Two unequal rooms joined by two doors

The hard box 0 < x < 7, 0 < y < 7 has a thin hard wall at x = 4, open for 0 < y < 3 and 4 < y < 5. Bound the lowest levels of the continuum −∇².

Bounds, including those on the lowest level's shift, are rounded outwards (lower ones down, upper ones up). Gaps, percentages and the shift come from the printed numbers.

Without the wall, the first levels are 2π²/49 = 0.4028 and 5π²/49 = 1.007. With the doors shut, the first is 65π²/784 = 0.8183. At energy E, the mode sin qy with q = mπ/7 has κ = √(q² − E), and with unit value at the wall and zero at both ends, its slope drops there by D = κ(coth 4κ + coth 3κ).

Weinstein's method lowers the levels by relaxing ψ = 0 on the wall to the single condition ∫gψ dy = 0. Take g = 12 on (3, 3.25), 5 on (3.25, 3.75), 8 on (3.75, 4), 6 on (5, 5.25) and 1 on (5.25, 7), so that G = ∫g sin qy dy = [12 cos(3q) − 7 cos(13q/4) + 3 cos(15q/4) − 8 cos(4q) + 6 cos(5q) − 5 cos(21q/4) − cos(7q)]/q. At E = 0.696:

m | κ | D | G | G²/D ≤
1 | 0.703263i | −2.4836 | 9.1920 | −34.02
2 | 0.3312 | 0.8180 | −2.272 | 6.32
3 | 1.057 | 2.118 | −4.677 | 10.33
4 | 1.5896 | 3.179 | −1.401 | 0.62
5 | 2.083 | 4.166 | 5.124 | 6.31
6 | 2.5603 | 5.121 | 1.849 | 0.67
7 | 3.029 | 6.058 | −4.582 | 3.47
8 | 3.492 | 6.984 | −1.572 | 0.36
9 | 3.952 | 7.904 | 3.818 | 1.85
10 | 4.410 | 8.820 | −0.485 | 0.03

The later terms add at most 3.74, for a total of at most −0.32. A negative total means that the constraint removes the one level below E, so λ₁ ≥ 0.696. From above, let ψ solve −∇²ψ = Eψ in each room. Across the doors it is piecewise linear, with 0 at the ends and 6 at 1.5, 5 at 2.5 and 2 at 4.5. Its transform is F = [5 sin(3q/2) + 9 sin(5q/2) − 10 sin(3q) − 4 sin(4q) + 8 sin(9q/2) − 4 sin(5q)]/q². At E = 0.719:

m | κ | D | F | F²D ≤
1 | 0.71943i | −3.142 | 8.2296 | −212.7
2 | 0.2944 | 0.7719 | 8.630 | 57.5
3 | 1.046 | 2.096 | 5.479 | 63.0
4 | 1.5823 | 3.165 | 1.288 | 5.3
5 | 2.0776 | 4.155 | −2.758 | 31.7
6 | 2.556 | 5.112 | −1.717 | 15.1
7 | 3.025 | 6.050 | 1.216 | 9.0
8 | 3.489 | 6.978 | 0.427 | 1.3
9 | 3.949 | 7.898 | −0.5846 | 2.7
10 | 4.407 | 8.814 | −0.087 | 0.1

The later terms add at most 25.9, for a total of at most −1.1. This has the sign of ∫|∇ψ|² − Eψ², so λ₁ ≤ 0.719. With several functions of each kind the sums become matrices, whose negative eigenvalues count the levels. The first row below starts afresh, with a constant g on each piece of wall and a single hat function in each door, and later rows subdivide these, most finely near the wall's tips.

functions g, ψ | λ₁ | λ₂ | λ₃ | λ₄ | λ₁'s gap/shift | time
2, 2 | 0.684 to 0.742 | 1.057 to 1.111 | 1.261 to 1.341 | 1.650 to 1.693 | 51% | 0.2 s
8, 6 | 0.699 to 0.713 | 1.070 to 1.081 | 1.318 to 1.334 | 1.675 to 1.686 | 12% | 0.2 s
15, 14 | 0.7030 to 0.7062 | 1.072 to 1.076 | 1.323 to 1.327 | 1.677 to 1.680 | 2.8% | 0.2 s
32, 32 | 0.70430 to 0.70457 | 1.073 to 1.074 | 1.324 to 1.326 | 1.678 to 1.679 | 0.24% | 0.3 s

The shift of λ₁ from the shut room is 0.1137 to 0.1140, and the table divides by the first. That is 27% of what removing the wall would give, with 57% of it open.